Temple's bound for an excited level of Li₄H₂¹³⁺ as a piece of the face-centred cubic lattice

Nuclei 1–6, of charges 1, 3, 3, 3, 3, 1, are fixed at (0,0,1), (0,1,0), (1,0,0), (1,2,0), (2,1,0) and (2,2,1), in units of 1.2/√2. An electron in ℝ³, at distances r₁, …, r₆ from them, has H = −½Δ − 1/r₁ − 3/r₂ − 3/r₃ − 3/r₄ − 3/r₅ − 1/r₆ in atomic units. We enclose the lowest level E that transforms like x+y under C₂v, about the centroid, from a trial function's mean ⟨H⟩ and variance σ².

Bounds are rounded outwards (lower ones down, upper ones up), and gaps come from the printed numbers. Each basis's ⟨H⟩ and Eckart's numerator are rounded up, and ρ and Eckart's denominator down.

The point group C₂v makes the sites within {1,6} and {2–5} equivalent. The distances, which the sums use unrounded, are
site | to 1 | to 2 | to 3 | to 4 | to 5 | to 6 | others' charge/distance, summed
1 | 0 | 1.2 | 1.2 | 2.08 | 2.08 | 2.4 | 8.30
2 | 1.2 | 0 | 1.2 | 1.2 | 1.70 | 2.08 | 8.08

All trial functions below have E's symmetry. If ρ is at most the next level of that symmetry, then ⟨(H−E)(H−ρ)⟩ ≥ 0, so E ≥ ⟨H⟩ − σ²/(ρ − ⟨H⟩) once ⟨H⟩ < ρ. Birman–Schwinger with N Sturmian shells on each of the 6 sites and a bounded tail certifies these floors under the first three such levels:
N | lowest | second | third | time
2 | −22.3 | −14.4 | −13.8 | 10 ms
4 | −14.3 | −9.03 | −8.01 | 10 ms
6 | −13.0 | −8.01 | −7.13 | 40 ms
8 | −12.7 | −7.88 | −6.92 | 90 ms
12 | −12.6 | −7.84 | −6.84 | 1.2 s
13 | −12.56 | −7.831 | −6.834 | 1.8 s
So take ρ = −7.84.

As a first trial function u, add up
3e^(−rᵢ²) + 10e^(−5rᵢ²) + 6e^(−30rᵢ²) for i = 2,3, and its negative for i = 4,5.
With T = −½Δ and V = T − H, normalized u has ⟨T⟩ = 5.01, ⟨V⟩ = 17.20, ‖Tu‖² = 76.6, 2⟨Tu,Vu⟩ = 281.0 and ⟨V²⟩ = 374.2. So ⟨H⟩ is in [−12.20, −12.19] and σ² = ‖Hu‖² − ⟨H⟩² ≈ 76.6 − 281.0 + 374.2 − 148.7, from unrounded integrals, is at most 21.1, which gives E ≥ −12.20 − 21.1/4.35 ≥ −17.1.

Now give each site Gaussians with exponents 0.1×2.5ʲ, j = 0–32 for s, 0–16 for p, 0–7 for d and 2–5 for f, and keep their combinations of that symmetry; the interval integrals take 9.1 s. Temple uses the Ritz vector, and Lehmann's bound is Temple's maximized over the basis, which grows in j or in angular momentum, whichever gives the smaller σ². The split is the percentage of σ² within 0.04 of a site, from 0.04 to 0.4, and beyond 0.4 (uncertified).
basis | size | ⟨H⟩ | σ² ≤ | split | Temple | Lehmann | its gap/(−E)
s, j≤4 | 10 | −11.93 | 26.3 | 39/51/10 | −18.4 | −15.5 | 29%
s, j≤7 | 16 | −12.33 | 17.2 | 82/12/6 | −16.2 | −14.6 | 18%
s, j≤11 | 24 | −12.349 | 4.35 | 71/7/22 | −13.32 | −13.19 | 6.7%
s, j≤16 | 34 | −12.349 | 1.58 | 21/19/60 | −12.70 | −12.67 | 2.6%
sp, j≤16 | 119 | −12.5075 | 0.447 | 69/8/23 | −12.604 | −12.592 | 0.68%
sp, j≤21 | 129 | −12.5075 | 0.174 | 21/20/59 | −12.545 | −12.537 | 0.24%
spd, j≤21 | 193 | −12.51406 | 0.0426 | 76/7/17 | −12.5232 | −12.5221 | 0.064%
spd, j≤26 | 203 | −12.51406 | 0.0141 | 29/21/50 | −12.5171 | −12.5164 | 0.019%
spdf, j≤26 | 247 | −12.514288 | 0.00431 | 77/8/15 | −12.51522 | −12.51510 | 0.0065%
spdf, j≤32 | 259 | −12.514288 | 0.00139 | 28/26/46 | −12.51459 | −12.51448 | 0.0015%
In the last row Temple's bound is 0.00139/4.67 ≈ 0.00030 under ⟨H⟩, and beats the Sturmian floor −12.56.

Raising the top exponent from 61 to 2384 divides σ² by 4.0 and lifts Temple's bound by 2.9, while the unrounded ⟨H⟩ moves by 0.01. A missing cusp costs variance in proportion to (charge × ψ)² at the site. The best ψ has |ψ| = 0.12 at {1,6} and |ψ| = 1.5 at {2–5}, which, counting every site, predicts shares of <1% and 100%; within 0.04 of the sites, the row s, j≤7 has <1% and 100%. In the row s, j≤4, Lehmann's vector cuts Temple's error, measured from −12.514288, 2.0-fold although only 60% of it is the wanted state; 17% is the last row's second Ritz state, at −7.82.

Leaving out some of the 259 functions moves the two unrounded bounds as follows:
left out | ⟨H⟩ rises by | Lehmann falls by
j>11 | 4.7×10⁻⁵ | 0.19
exponents up to 0.25 | 9.1×10⁻⁷ | 4.3×10⁻⁶
p | 0.0083 | 0.032
d | 0.0043 | 0.012
f | 0.00023 | 0.0012
those on {1,6} | 0.00067 | 0.0010
those on {2–5} | 1.1 | 1.3

The second level's floor from N = 2, −14.4, is under E itself and can't serve as ρ. With ρ = −9.03 from N = 4, Temple's last gap would be 0.00040 in place of 0.00030. Lehmann's method with two levels under ρ = −6.84 gives E ≥ −12.51445. Its floor for the second level of this symmetry, with the second Ritz value, puts that level in [−7.8198, −7.8180], which is [4.6944, 4.6965] above E. By Eckart's inequality, at most (⟨H⟩ − E)/(ρ − E) ≤ 0.00017/4.67 ≤ 3.7×10⁻⁵ of the last Ritz vector's squared norm lies outside the true state. Altogether −12.51445 ≤ E ≤ −12.514288.